Slowest relaxation of a stirred mixture of 4 species

N particles react by
A + C ⇌ A + D, k = 2 forward, 1 back
A + C ⇌ 2B, k = 12 forward, 3 back
B + C ⇌ B + D, k = 2 forward, 1 back
2C ⇌ 2D, k = 8 forward, 2 back
at rates k·nn′/N, or k·n(n − 1)/N for like reactants. Bound the master equation's least nonzero decay rate Δ, over all compositions, as N → ∞.

All bounds are rounded outwards (lower ones down, upper ones up). The percentage width comes from the printed bounds.

Write dp/dt = −Hp/N. Detailed balance holds at A:B:C:D = 1:2:1:2, so H is similar to a sum of positive terms hᵢⱼ, one for each pair of particles. It conserves n(B) + 2n(C) + 2n(D). Two particles: H = [[14,−1,−6], [−2,1,0], [−12,0,6]] on AC,AD,BB; H = [[2,−1], [−2,1]] on BC,BD; H = [[16,−4], [−16,4]] on CC,DD; and H = 0 on any other pair. So a pair term has norm 20.

Upper bounds. The fractions obey a′ = −12ac + 3b², b′ = 24ac − 6b², c′ = −14ac + ad + 3b² − 2bc + bd − 16c² + 4d², d′ = 2ac − ad + 2bc − bd + 16c² − 4d². Near an equilibrium, linear observables are eigenfunctions up to an error of order 1/√N, so each nonzero eigenvalue x of the linearized dynamics is at least Δ. Among the species present, its matrix is minus the Jacobian. For absent species it is instead minus the rate matrix of one such particle in that background, which counts as lost when a reaction leaves two of them. A search for equilibria with low x gave these examples. By composition A:B:C:D,
1:0:0:0 has [[0,0,0,0], [0,0,0,0], [0,0,14,−1], [0,0,−2,1]], x²(x² − 15x + 12) = 0, so Δ ≤ (15 − √177)/2 ≤ 0.847933.
0:0:1:2 has [[12,0,0,0], [0,0,0,0], [0,0,32,−16], [0,0,−32,16]]/3, x²(x − 4)(x − 16) = 0, so Δ ≤ 4.
36:12:1:2 has [[12,−72,432,0], [−24,144,−864,0], [12,−72,560,−64], [0,0,−128,64]]/51, x²(289x² − 4420x + 6400) = 0, so Δ ≤ 1.620.
1:2:1:2 has [[12,−12,12,0], [−24,24,−24,0], [12,−12,50,−19], [0,0,−38,19]]/6, x²(6x² − 105x + 380) = 0, so Δ ≤ 5.113.
1:4:4:8 has [[48,−24,12,0], [−96,48,−24,0], [48,−24,150,−69], [0,0,−138,69]]/17, x²(289x² − 5355x + 20700) = 0, so Δ ≤ 5.496.

Lower bounds. H² sums products of pair terms that coincide (≥ 0), share one particle (T) or are disjoint (R ≥ 0). If T + tR ≥ κH for n particles and some fixed t, averaging over the n-subsets of N particles gives T + tR(n − 3)/(N − 3) ≥ κH(N − 2)/(n − 2). For large N the left side is at most H², so Δ ≥ κ/(n − 2). For n = 3, κ is the least generalized eigenvalue away from the zero mode. On the classes of connected states on which H acts:
AAC,AAD,ABB: H = [[28,−2,−6], [−4,2,0], [−24,0,6]], T = [[396,−30,−84], [−60,6,12], [−336,24,72]], κ² − 15κ + 12 = 0, κ = (15 − √177)/2
ABC,ABD,BBB: H = [[16,−2,−18], [−4,2,0], [−12,0,18]], T = [[204,−18,−252], [−36,6,36], [−168,12,216]], κ² − 15κ + 24 = 0, κ = (15 − √129)/2
ACC,ACD,ADD,BBC,BBD: H = [[44,−1,−4,−6,0], [−4,15,−2,0,−6], [−16,−2,6,0,0], [−24,0,0,10,−2], [0,−12,0,−4,8]], T = [[1288,−36,−118,−204,18], [−144,32,4,36,−18], [−472,4,18,96,0], [−816,36,96,132,−30], [144,−36,0,−60,30]], 26κ⁴ − 751κ³ − 1671κ² + 28168κ − 34800 = 0, κ = −6.934
BCC,BCD,BDD: H = [[20,−1,−4], [−4,3,−2], [−16,−2,6]], T = [[136,−12,−22], [−48,8,4], [−88,4,18]], 7κ² − 59κ + 64 = 0, κ = (59 − √1689)/14
CCC,CDD: H = [[48,−4], [−48,4]], T = [[1536,−128], [−1536,128]], κ = 32
CCD,DDD: H = [[16,−12], [−16,12]], T = [[128,−96], [−128,96]], κ = 8
That proves nothing.
For n = 4, t = 1, κ is the least generalized eigenvalue away from the zero mode. On the worst classes of connected states on which H acts:
AAAC,AAAD,AABB: H = [[42,−3,−6], [−6,3,0], [−36,0,6]], T + R = [[1188,−90,−168], [−180,18,24], [−1008,72,144]], κ² − 30κ + 48 = 0, κ = 15 − √177
AABC,AABD,ABBB: H = [[30,−3,−18], [−6,3,0], [−24,0,18]], T + R = [[804,−66,−504], [−132,18,72], [−672,48,432]], κ² − 30κ + 80 = 0, κ = 15 − √145
AACC,AACD,AADD,ABBC,ABBD,BBBB: H = [[72,−2,−4,−6,0,0], [−8,30,−4,0,−6,0], [−16,−4,8,0,0,0], [−48,0,0,24,−3,−36], [0,−24,0,−6,9,0], [0,0,0,−12,0,36]], T + R = [[4152,−158,−232,−456,30,216], [−632,530,−60,72,−114,0], [−928,−60,52,96,12,0], [−3648,144,192,924,−78,−1440], [480,−456,48,−156,126,144], [576,0,0,−480,24,1080]], κ = −3.600
ABCC,ABCD,ABDD,BBBC,BBBD: H = [[48,−2,−4,−18,0], [−8,18,−4,0,−18], [−16,−4,8,0,0], [−24,0,0,24,−3], [0,−12,0,−6,21]], T + R = [[1944,−98,−136,−936,90], [−392,290,−36,216,−342], [−544,−36,52,288,36], [−1248,72,96,684,−126], [240,−228,24,−252,342]], 16κ⁴ − 1081κ³ + 18783κ² − 82870κ − 65208 = 0, κ = −0.6784
ACCC,ACCD,ACDD,ADDD,BBCC,BBCD,BBDD: H = [[90,−1,−4,0,−6,0,0], [−6,45,−2,−12,0,−6,0], [−48,−4,20,−3,0,0,−6], [0,−16,−2,15,0,0,0], [−36,0,0,0,30,−2,−4], [0,−24,0,0,−8,12,−4], [0,0,−12,0,−16,−4,14]], T + R = [[6744,−104,−358,24,−600,18,48], [−624,1512,−52,−474,72,−222,36], [−4296,−104,322,−12,384,36,−84], [192,−632,−8,174,0,96,0], [−3600,72,192,0,744,−62,−88], [432,−888,72,288,−248,194,−60], [1152,144,−168,0,−352,−60,148]], κ = −4.093
That proves nothing.

Lower bounds on Δ as n grows. Knabe's version uses only the n-particle gap ε and the pair term's norm, and the other columns are κ/(n − 2):
n | largest matrix | gap ε of H ≥ | Knabe (ε − 20)/(n − 2) | t = 0 | t = 1 | t = 100 | seconds
3 | 5 | 2.508 | none | fails (≈ −6.9) | fails (≈ −6.9) | fails (≈ −6.9) | 0.02
4 | 7 | 3.403 | none | fails (≈ −2.7) | fails (≈ −2.0) | fails (≈ −0.21) | 0.03
5 | 9 | 4.277 | none | fails (≈ −1.2) | fails (≈ −0.24) | 0.847932 | 0.04
7 | 15 | 6 | none | fails (≈ −0.060) | 0.761 | 0.847932 | 0.1
10 | 26 | 8.562 | none | 0.613 | 0.847932 | 0.847932 | 0.2
15 | 51 | 12.81 | none | 0.847932 | 0.847932 | 0.847932 | 0.4
25 | 126 | 21.3 | 0.0565 | 0.847932 | 0.847932 | 0.847932 | 1

So 0.847932 ≤ Δ ≤ 0.847933, a width of under 0.001% of the upper bound. A worst state (uncertified) at n = 25, t = 100 has mean composition 96:<1:≈0:4%, against 100:0:0:0% for the best equilibrium above.